Twelve s and d bosons between the O(6) and SU(3) limits: the lowest L = 2 level

In the interacting boson model of a nucleus, twelve bosons occupy one s and five d states. With n_d the number of d bosons, d̃_m = (−1)^m d_(−m) and T_k = [d† × d̃] coupled to rank k,
H = −Q·Q, Q = d†s + s†d̃ − 0.4 (√7/2) T₂,
in units of the quadrupole strength. Bound E, the lowest energy with angular momentum L = 2.

After allowing for any numerical error, bounds are rounded outwards (lower ones down, upper ones up), and gaps come from the printed numbers. In the pair matrices, diagonal elements are rounded down, and the others away from zero.

Q = 0.6 Q′ + 0.4 Q″ mixes generators of O(6) and SU(3), so Q·Q = 0.6 Q′·Q′ + 0.4 Q″·Q″ − 0.42 T₂·T₂. In the labels σ of O(6) and τ of O(5), Q′·Q′ = σ(σ + 4) − τ(τ + 3), while Q″·Q″ = C/2 − 3L(L + 1)/8 with the SU(3) Casimir C = λ² + μ² + λμ + 3λ + 3μ, and T₂·T₂ = [4n_d(n_d + 5) − 4τ(τ + 3) + L(L + 1)]/14. So at L = 2, H = f − 0.6 σ(σ + 4) − 0.2 C, with f = 0.6 n_d + 0.12 n_d² + 0.48 τ(τ + 3) + 1.08, and E is at least the sum of the parts' minima. This L allows τ = 1, 2, 4, 5, 7, … with n_d = τ, τ + 2, …, and f is least at n_d = 1, τ = 1. With σ ≤ 12 and C ≤ 24·27 (at λ = 24, μ = 0), E ≥ 3.72 − 115.2 − 129.6 ≥ −241.08. The first two parts both conserve τ, and together are tridiagonal in n_d, since σ(σ + 4) = 12·16 − P†P with P = d̃·d̃ − s². At τ = 1 the diagonal is (−45.48, −57.72, −59.4, −50.52, −31.08, −1.08) and the off-diagonal −0.6·(√1540, √2592, √2772, √2080, √900), with no eigenvalue below −105.74. Next, τ = 2 has none below −102.45, τ = 4 none below −92.49 and τ = 5 none below −85.77, nor do the remaining τ. So E ≥ −105.74 − 129.6 ≥ −235.34.

H is also a sum over 66 pairs, once one-body terms are shared among 11 partners. On the pair states (s², d²) of spin 0, (sd, d²) of spin 2 and d² of spin 4, the pair Hamiltonian, rounded so that its lowest eigenvalues can only fall, is [−0.9091, −4.4722; −4.4722, −0.7928], [−2.571, 1.4967; 1.4967, −0.1128] and −0.3928, with lowest eigenvalues ≥ −5.3236, −3.2786 and −0.3928. So E ≥ 66·(−5.3236) ≥ −351.36. Fixing ⟨L·L⟩ = 6 gives −246.05. That optimum is no state, since its unrounded moments give ⟨|d†s − s†d̃|²⟩ ≈ −160 and ⟨T₃·T₃⟩ ≈ −28.

Squares of one-body operators can't be negative, so they can be subtracted from H first, as can any multiple of L·L − 6, which vanishes in this sector. The best choice, rounded, is O₁†·O₁ + 0.475 T₃·T₃ + 0.3127 (L·L − 6), with O₁ = −0.171 d†s + 0.239 s†d̃ + 0.039 (√7/2) T₂. The pair matrices become [−0.9073, −4.2894; −4.2894, 3.8398], [−2.8786, 1.4918; 1.4918, 0.5601] and −3.4354, with lowest eigenvalues ≥ −3.4361, −3.4356 and −3.4354. So E ≥ 66·(−3.4361) ≥ −226.79. Unrounded, the bound is −226.76. Reoptimized, it falls to −227.11 without the squares of rank 2 and −227.79 without T₃·T₃, while any other one kind can be left out to these digits.

The lowest L = 2 states of the three symmetry limits, and diagonalization (339 states), give upper bounds. The relaxations' moments are uncertified.
source | bound on E | ⟨n_d⟩ | ⟨n_d²⟩ | ⟨Q·Q⟩
U(5) vibrator | ≤ −78.27 | 1.00 | 1.00 | 78.28
O(6) γ-soft rotor | ≤ −192.34 | 5.23 | 30.62 | 192.34
SU(3) rotor | ≤ −213.31 | 7.70 | 62.08 | 213.32
diagonalization | ≤ −222.84 | 6.24 | 42.07 | 222.84
with squares (30 ms) | ≥ −226.76 | 6.11 | 43.30 | 226.75
pairs and L·L (30 ms) | ≥ −246.05 | 5.73 | 68.77 | 246.04
So −226.76 ≤ E ≤ −222.84, with the lower bound from the unrounded squares, which aren't printed. Relative to the quadrupole energy 222.84, the gaps are 8.2% for the separate Casimirs, 5.6% for the tridiagonal bound, 10% for pairs with ⟨L·L⟩ fixed and 1.8% with squares.

Two lower bounds and the upper bound, for even L up to 8:
L | tridiagonal | with squares | E ≤
0 | −238.61 | −228.63 | −225.10
2 | −235.34 | −226.76 | −222.84
4 | −229.53 | −222.36 | −217.60
6 | −221.16 | −215.35 | −209.51
8 | −210.21 | −205.54 | −198.69
E(2) − E(0) lies between −1.66 and 5.79, so these bounds don't order the two.